Building a superpotential for a Coulomb potential with an exponential core in four dimensions, one function at a time

In the continuum in four dimensions, H = −½∇² + V(r) in atomic units, with V(r) = −1/r + 2e^(−2r). Bound the lowest level E with ℓ = 0 and with ℓ = 2 by factorizing H. Errors are relative to the binding energy.

Bounds are rounded outwards (lower ones down, upper ones up). Errors come from the printed numbers, unless stated otherwise.

For ℓ = 0 and any φ(r), let A = d/dr − 3/(2r) + φ. On reduced radial functions H = ½A†A + L, where L = V + ½(φ′ + 3φ/r − φ²), so E ≥ inf L (Barta), as A†A ≥ 0. If the solution of Au = 0 has a finite norm and energy, it gives the upper bound ⟨L⟩. Maximizing inf L is a convex problem. Of 27 candidate terms, each step adds the one that does best and can be rounded and proved in interval arithmetic, with near ties going to the shorter formula. A few of the others, picked by rank, are compared with it, using unrounded and uncertified optima. The tables give each step's bounds, L at a few radii, and the time to round and prove the lower bound. Errors are measured from the middle of the node count's interval.

1. Alone, a constant leaves an error of 20%. Using 1/(10 + r) instead would make it 1.2 times as large, and using e^(−0.1r) instead would make it 1.4 times as large. With φ = 2/3, L = 2e^(−2r) − 2/9 ≥ −0.223, tightest at r = ∞. Here u = r^(3/2) exp(−2r/3).
2. Adding 1/r removes 40% of the error. That gain would be 96% as large with 1/√r, 73% with 1/(1 + r) and under 1% with r e^(−r). With φ = 0.57 + 0.003/r, L = 0.0029955/r² − 0.14671/r − 0.16245 + 2e^(−2r) ≥ −0.208, tightest at r ≈ 2.6. Here u = r^(1.497) exp(−0.57r).
3. Adding r/√(4 + r²) removes 92% of the error. That gain would be 90% as large with r e^(−0.2r), 66% with r e^(−0.25r²) and 29% with 1/√r. With φ = −0.15 + 0.25/r + 0.717r/√(4 + r²), L = 0.21875/r² − 1.1875/r − 0.01125 + 1.25475/√(4 + r²) + 0.10755r/√(4 + r²) − 0.2570445r²/(4 + r²) − 0.3585r²/(4 + r²)^(3/2) + 2e^(−2r) ≥ −0.1872, tightest at r ≈ 3.0.
4. Adding r/√(1 + r²) removes 75% of the error. That gain would be 78% as large with r/(1 + r²). With φ = 0.15 + 0.123/r + 0.676r/√(4 + r²) − 0.238r/√(1 + r²), φ′ = −0.123/r² + 2.704/(4 + r²)^(3/2) − 0.238/(1 + r²)^(3/2) and L ≥ −0.1858, tightest at r ≈ 2.1 and 5.6.
5. Adding e^(−0.5r) removes 76% of the error. That gain would be 74% as large with r/(4 + r²). With φ = 0.24 + 0.055/r + 0.794r/√(4 + r²) − 0.43706r/√(1 + r²) + 0.1004e^(−0.5r), φ′ = −0.055/r² + 3.176/(4 + r²)^(3/2) − 0.43706/(1 + r²)^(3/2) − 0.0502e^(−0.5r) and L ≥ −0.18544, tightest at r ≈ 1.3, 2.4 and 4.6.

A validated node count gives −0.18532644 < E < −0.18532643.
step | lower | error | upper | error | L(0.7) | L(2) | L(3.4) | L(5.4) | L(10) | time
1 | −0.223 | 20% | −0.171 | 7.7% | 0.271 | −0.186 | −0.220 | −0.222 | −0.222 | 4 ms
2 | −0.208 | 12% | −0.1826 | 1.5% | 0.127 | −0.198 | −0.203 | −0.189 | −0.177 | 20 ms
3 | −0.1872 | 1.0% | −0.18518 | 0.079% | −0.1869 | −0.1859 | −0.1871 | −0.1856 | −0.1803 | 50 ms
4 | −0.1858 | 0.26% | −0.185308 | 0.0099% | −0.18528 | −0.18575 | −0.18547 | −0.18579 | −0.18428 | 80 ms
5 | −0.18544 | 0.061% | −0.1853247 | 0.00094% | −0.18357 | −0.18542 | −0.18542 | −0.18541 | −0.18465 | 0.2 s

Refitting without one term multiplies the final unrounded error by 7.1 (a constant), 12 (1/r), 26 (r/√(4 + r²)), 8.4 (r/√(1 + r²)) and 4.2 (e^(−0.5r)). At step 5 the dual optimum (uncertified), the lowest-energy distribution that these terms can't rule out, puts probabilities 0.0036, 0.1297, 0.2856 and 0.5811 at r ≈ 0.361, 1.34, 2.43 and 4.57. Its ⟨r⟩ ≈ 3.52 and ⟨V⟩ ≈ −0.326 compare with the true 3.66 and −0.325.

For ℓ = 2, L = V + ½(φ′ + 7φ/r − φ²).

1. Alone, a constant leaves an error of 0.030%. Using 1/(50 + r) instead would make it 200 times as large, and using e^(−0.02r) instead would make it 250 times as large. With φ = 2/7, L = 2e^(−2r) − 2/49 ≥ −0.040817, tightest at r = ∞. Here u = r^(7/2) exp(−2r/7).

A validated node count gives −0.040804689 < E < −0.040804688.
step | lower | error | upper | error | L(5) | L(9) | L(13) | L(19) | L(30) | time
1 | −0.040817 | 0.030% | −0.04080443 | 0.00063% | −0.040726 | −0.040816 | −0.040816 | −0.040816 | −0.040816 | 6 ms

These factorizations alone put the excitation energy between 0.14450 and 0.14464.